Magnetization curves of an Ising model on the hcp lattice, with J₁, J₁′ and J₄

The infinite hcp lattice consists of the integer points (x, y, z) with x − y ≡ 0 mod 3 for even z and x − y ≡ 1 mod 3 for odd z, with metric R² = x² + xy + y² + 2z². Each site has a spin σ = ±1, and H = Σ J σᵢσⱼ, counting each pair once, with couplings labelled by symmetry class.

class | R² | example | pairs per site
1 | 3 | (0,0,0) to (1,1,0), Δz = 0 | 3
1′ | 3 | (0,0,0) to (1,0,1), Δz = ±1 | 3
4 | 9 | (0,0,0) to (2,1,1), Δz = ±1 | 6

Bound the least energy per site E₀ at each magnetization M from 0 to 1, for (J₁, J₁′, J₄) = (12, 9, −7), (5, 4, −1), (12, −10, 7) and (6, 1, −1).

With spatial averages M = ⟨σ⟩ and C = ⟨σᵢσⱼ⟩, the energy per site is E = 3J₁C₁ + 3J₁′C₁′ + 6J₄C₄. An inequality that holds in every state of a small cluster can be averaged over all the cluster's symmetry images. That makes it a linear constraint on these moments in any configuration, periodic or not. Below, a, b, c, … are the values on a cluster's sites, in order, and brackets give the classes of their pairs. Coexisting domains of two structures attain the chord between their points (M, E). Kanamori's method proves a chord to be E₀ by writing E minus the chord as a sum of nonnegative terms.

For (12, 9, −7), E = 36C₁ + 27C₁′ − 42C₄. A search of periodic cells suggests these structures, with moments (M, C₁, C₁′, C₄):
I: σ = −1 only where y + 2z ≡ 0, 1 mod 4 (8-site cell); (0, −1/3, −1/3, 1/3); E = −35
II: σ = −1 only where x − y ≡ 0, 4 mod 9 (6-site cell); (1/3, 1/9, −1/3, 5/9); E = −85/3
III: σ = −1 only where 4x − y ≡ 0, 7 mod 18 (12-site cell); (2/3, 1/3, 1/3, 2/3); E = −7
IV: σ = +1 everywhere; (1, 1, 1, 1); E = 21

On the triangle a (0,0,0), b (−1,2,0), c (2,1,1) [ab in class 1; ac, bc in 4], ⟨(a+b−c)²⟩ = 3 + 2C₁ − 4C₄ ≥ 1, as the sum is odd, so L₁ = 1 + C₁ − 2C₄ ≥ 0.
On the regular tetrahedron a (2,−1,0), b (0,0,0), c (1,1,0), d (1,0,1) [ab, ac, bc in 1; ad, bd, cd in 1′], ⟨(a+b+c+d−1)²⟩ = 5 − 8M + 6C₁ + 6C₁′ ≥ 1, so L₂ = 2 − 4M + 3C₁ + 3C₁′ ≥ 0.
On a (0,0,0), b (1,1,0), c (−1,2,0), d (0,3,0), e (1,0,1), f (−1,1,1), g (2,1,1), k (0,2,1), add these lines, whose means follow the arrows:
  −4(a + b + c + e + f + k) → −24M
  6(cd + eg) + 4(ab + ac + ef + fk) + bc + ek − 3(bd + gk) → 24C₁
  7(be + ck) + 4(ae + af + bk + cf) + 3(bg + dk) → 36C₁′
  −6(cg + de) → −12C₄
  4(ak + bf) − 2ce − 6dg → 0, in a further class 2, with R² = 6
Over 2⁸ states the least sum is −24, so L₃ = 2 − 2M + 2C₁ + 3C₁′ − C₄ ≥ 0.
Chord I–II is exact, as E − (20M − 35) = 17L₁ + L₂ + 8L₃ ≥ 0.
On (0,0,0), (1,0,1) [in class 1′], L₄ = ⟨(1−a)(1−b)⟩ = 1 − 2M + C₁′ ≥ 0.
On the sites of L₃, add:
  3d − 3(b + k) − 6(a + c + e) − 9f → −30M
  4(ac + ef) + 3eg + ab + bc + ek + fk → 15C₁
  4(af + cf) + ae + be + bk + ck → 12C₁′
  −3(ag + cg + de + df) → −12C₄
  ak + bf + ce − 3dg → 0, in class 2
Over 2⁸ states the least sum is −19, so L₅ = 19 − 30M + 15C₁ + 12C₁′ − 12C₄ ≥ 0.
Chord II–III is exact, as E − (64M − 149/3) = 11L₁ + 7L₄ + (5/3)L₅ ≥ 0.
On (0,0,0), (1,1,0) [in class 1], L₆ = ⟨(1−a)(1−b)⟩ = 1 − 2M + C₁ ≥ 0.
Chord III–IV is exact, as E − (84M − 63) = 21L₁ + 27L₄ + 15L₆ ≥ 0.

So in a field, with energy E − hM, M = 0 for 0 < h < 20, M = 1/3 for 20 < h < 64, M = 2/3 for 64 < h < 84 and M = 1 for h > 84. A linear program at fixed M also bounds E₀, starting from the range that the one-site moment leaves each term alone (Fréchet's inequalities). The table gives its bound at the M of I, II and III as larger clusters are admitted, and the worst gap there, relative to the 35 by which I beats a random arrangement with the same M, which has E = 0.

M | 0 | 1/3 | 2/3 | gap
each term alone (Fréchet) | −105 | −63 | −21 | 200%
plus L on ≤ 3 sites | −63 | −35 | −7 | 80%
plus L on ≤ 4 sites | −43 | −85/3 | −7 | 23%
plus L on ≤ 8 sites | −35 | −85/3 | −7 | 0

For (5, 4, −1), E = 15C₁ + 12C₁′ − 6C₄. The candidates are:
I: M = 0, E = −11
II: M = 1/3, E = −17/3
V: σ = −1 only where y + 2z ≡ 0 mod 4 (8-site cell); (1/2, 0, 0, 1/3); E = −2
III: M = 2/3, E = 5
IV: M = 1, E = 21

Chord I–II is exact, as E − (16M − 11) = 3L₁ + 4L₂ ≥ 0.
On a (2,−1,0), b (0,0,0), c (1,1,0), d (−1,2,0), e (0,3,0), f (1,0,1), g (−1,1,1), k (2,1,1), l (0,2,1), add:
  −(a + e + k) − 2(f + g + l) − 3(b + c + d) → −18M
  2bd + ab + ac + bc + cd + ce + de + fg + fk + gl + kl → 12C₁
  af + bf + bg + cf + ck + cl + dg + dl + el → 9C₁′
  −(ag + al + bk + dk + ef + eg) → −6C₄
Over 2⁹ states the least sum is −11, so L₇ = 11 − 18M + 12C₁ + 9C₁′ − 6C₄ ≥ 0.
Chord II–V is exact, as E − (22M − 13) = L₂ + L₇ ≥ 0.
Chord V–III is exact, as E − (42M − 23) = 6L₄ + (1/2)L₅ + (15/2)L₆ ≥ 0.
Chord III–IV is exact, as E − (48M − 27) = 3L₁ + 12L₄ + 12L₆ ≥ 0.
So M = 0 for 0 < h < 16, M = 1/3 for 16 < h < 22, M = 1/2 for 22 < h < 42, M = 2/3 for 42 < h < 48 and M = 1 for h > 48. At M = 0 the linear program's bound, with Fréchet's inequalities always kept, drops from −11 to −13 without L₁ and −43/3 without L₂. No other single L matters there.

For (12, −10, 7), E = 36C₁ − 30C₁′ + 42C₄. The candidates are:
VI: σ = −1 only where y ≡ 0, 1 mod 4 (8-site cell); (0, −1/3, 1/3, −1/3); E = −36
VII: σ = −1 only where 2x − 4y + 7z ≡ 0, 1, 2, 3, 6, 11 mod 14 (14-site cell); (1/7, −1/7, 3/7, −3/7); E = −36
VIII: σ = −1 only at (2,−1,0), (0,0,0), (4,1,0), (0,−1,1), (1,0,1), (5,1,1), with periods (0,0,2), (3,3,0), (−3,6,0) (18-site cell); (1/3, 1/9, 5/9, −1/3); E = −80/3
IX: σ = −1 only at (−1,−4,0), (−3,−3,0), (6,−3,0), (1,−2,0), (2,−1,0), (0,0,0), (4,1,0), (7,1,0), (−4,2,0), (3,3,0), (−2,4,0), (−1,5,0), (5,5,0), (3,6,0), (7,7,0), (6,−4,1), (−2,−3,1), (7,−3,1), (2,−2,1), (0,−1,1), (1,0,1), (−4,1,1), (5,1,1), (3,2,1), (7,3,1), (−1,4,1), (−3,5,1), (3,5,1), (4,6,1), (−1,7,1), with periods (0,0,2), (12,0,0), (0,12,0) (96-site cell); (3/8, 0, 5/12, −1/4); E = −23
X: σ = −1 only where y ≡ 0 mod 4 (8-site cell); (1/2, 0, 1/3, 0); E = −10
IV: M = 1, E = 48

On (0,0,0), (1,1,0), (1,0,1) [ab in 1; ac, bc in 1′], (a+b−c)² ≥ 1 gives L₈ = 1 + C₁ − 2C₁′ ≥ 0.
On the sites of L₁, (a+b+c)² ≥ 1 gives L₉ = 1 + C₁ + 2C₄ ≥ 0.
Chord VI–VII is exact, as E + 36 = 15L₈ + 21L₉ ≥ 0.
On the sites of L₂, ⟨(a+b+c−d−1)²⟩ = 5 − 4M + 6C₁ − 6C₁′ ≥ 1, so L₁₀ = 2 − 2M + 3C₁ − 3C₁′ ≥ 0.
On the parallelogram a (2,2,0), b (0,3,0), c (1,0,1), d (−1,1,1) [ab, cd in 1; ac, bc, bd in 4; ad in a further class 7, with R² = 15], ⟨(a+b+c+d−1)²⟩ = 5 − 8M + 4C₁ + 6C₄ + 2C₇ ≥ 1, so 2 − 4M + 2C₁ + 3C₄ + C₇ ≥ 0. On a (1,−2,0), b (3,0,0), c (−1,2,0), d (0,−1,1), e (2,1,1) [ad, be in 1′; cd, ce in 4; ab, ac, bc, de in a further class 6, with R² = 12; ae, bd in 7], ⟨(c+d+e−a−b)²⟩ = 5 − 4C₁′ + 4C₄ − 4C₇ ≥ 1, so 1 − C₁′ + C₄ − C₇ ≥ 0. Adding these two cancels C₇ and leaves L₁₁ = 3 − 4M + 2C₁ − C₁′ + 4C₄ ≥ 0.
Chord VII–VIII is exact, as E − (49M − 43) = (9/2)L₈ + (7/2)L₁₀ + (21/2)L₁₁ ≥ 0.
On (0,0,0), (2,1,1) [in class 4], L₁₂ = ⟨(1−a)(1−b)⟩ = 1 − 2M + C₄ ≥ 0.
On a (2,−1,0), b (0,0,0), c (3,0,0), d (1,1,0), e (−1,2,0), f (2,2,0), g (0,3,0), k (1,0,1), l (−1,1,1), m (2,1,1), o (0,2,1), p (1,3,1), add:
  −2(b + d + f + k + l + m + o + p) − 3(a + c + e + g) → −28M
  2(ab + ac + ad + be + cd + cf + eg + fg) + bd + de + df + dg + kl + lo + mp + op → 24C₁
  −(bl + dk + dm + el + fp + gp) − 2(ak + bk + cm + eo + fm + go) → −18C₁′
  2(ao + bm + co + em + fk + gk) + al + cp + ep + gl → 16C₄
Over 2¹² states the least sum is −22, so L₁₃ = 11 − 14M + 12C₁ − 9C₁′ + 8C₄ ≥ 0.
Chord VIII–IX is exact, as E − (88M − 56) = 4L₁₀ + 26L₁₂ + 2L₁₃ ≥ 0.
On a (2,−1,0), b (0,0,0), c (3,0,0), d (−1,2,0), e (2,2,0), f (0,3,0), g (3,−1,1), k (1,0,1), l (−1,1,1), m (2,1,1), o (0,2,1), p (1,3,1), add:
  −2(g + l + p) − 4(a + b + c + d + e + f) − 12(k + m + o) → −66M
  6(km + ko + mo) + 3(ac + bd + ef + gk + gm + kl + lo + mp + op) → 45C₁
  −3(ag + bl + cg + dl + ep + fp) → −18C₁′
  3(ao + bm + co + dm + ek + fk) + al + bg + cp + dp + eg + fl → 24C₄
Over 2¹² states the least sum is −39, so L₁₄ = 13 − 22M + 15C₁ − 6C₁′ + 8C₄ ≥ 0.
Chord IX–X is not proved: E − (104M − 808/13) = (108/13)L₁₀ + (466/13)L₁₂ + (2/13)L₁₃ + (8/13)L₁₄ ≥ 0 falls 2/13 short, at moments (5/13, −1/39, 5/13, −3/13) for which no structure was found.
Chord X–IV is exact, as E − (116M − 68) = 6L₆ + 10L₁₀ + 42L₁₂ ≥ 0.
So M = 1/7 for 0 < h < 49, M = 1/3 for 49 < h < 88 and M = 1 for h > 116. This leaves out the structures next to an unproved chord. At M = 1/7 the linear program's bound drops from −36 to −270/7 without L₈. No other single L matters there.

For (6, 1, −1), E = 18C₁ + 3C₁′ − 6C₄. The candidates are:
I: M = 0, E = −9
XI: σ = −1 only where y ≡ 0 mod 3 (6-site cell); (1/3, −1/3, 1/9, 1/9); E = −19/3
V: M = 1/2, E = −2
III: M = 2/3, E = 3
IV: M = 1, E = 15

On a cluster of 9 sites, optimized weights (not listed), checked on all 2⁹ states, give L₁₅ = 9 − 8M + 18C₁ + 3C₁′ − 6C₄ ≥ 0.
Chord I–XI is exact, as E − (8M − 9) = L₁₅ ≥ 0.
On the sites of L₃, add:
  −6(c + e) − 9(a + b + f + k) → −48M
  4(ab + ac + bc + ef + ek + fk) + 3(bd + cd + eg + gk) → 36C₁
  4(af + bk) + ae + be + cf + ck → 12C₁′
  −3(ag + cg + de + df) → −12C₄
  ak + bf − 2ce → 0, in class 2
Over 2⁸ states the least sum is −28, so L₁₆ = 7 − 12M + 9C₁ + 3C₁′ − 3C₄ ≥ 0.
On the sites of L₃, add:
  −9(a + b + c + e + f + k) → −54M
  4(ab + ac + bc + ef + ek + fk) + 3(bd + cd + eg + gk) → 36C₁
  4af + ae + be + bk + cf + ck − 3(bg + dk) → 3C₁′
  −3(ag + cg + de + df) → −12C₄
  ak + bf + ce − 3dg → 0, in class 2
Over 2⁸ states the least sum is −31, so L₁₇ = 31 − 54M + 36C₁ + 3C₁′ − 12C₄ ≥ 0.
Chord XI–V is exact, as E − (26M − 15) = (2/3)L₁₆ + (1/3)L₁₇ ≥ 0.
Chord V–III is exact, as E − (30M − 17) = (1/6)L₅ + (7/2)L₆ + (1/3)L₁₇ ≥ 0.
Chord III–IV is exact, as E − (36M − 21) = 3L₁ + 3L₄ + 15L₆ ≥ 0.
So M = 0 for 0 < h < 8, M = 1/3 for 8 < h < 26, M = 1/2 for 26 < h < 30, M = 2/3 for 30 < h < 36 and M = 1 for h > 36. At M = 0 the linear program's bound drops from −9 to −13 without L₁₅. No other single L matters there.

The searches whose results were kept took 3 s.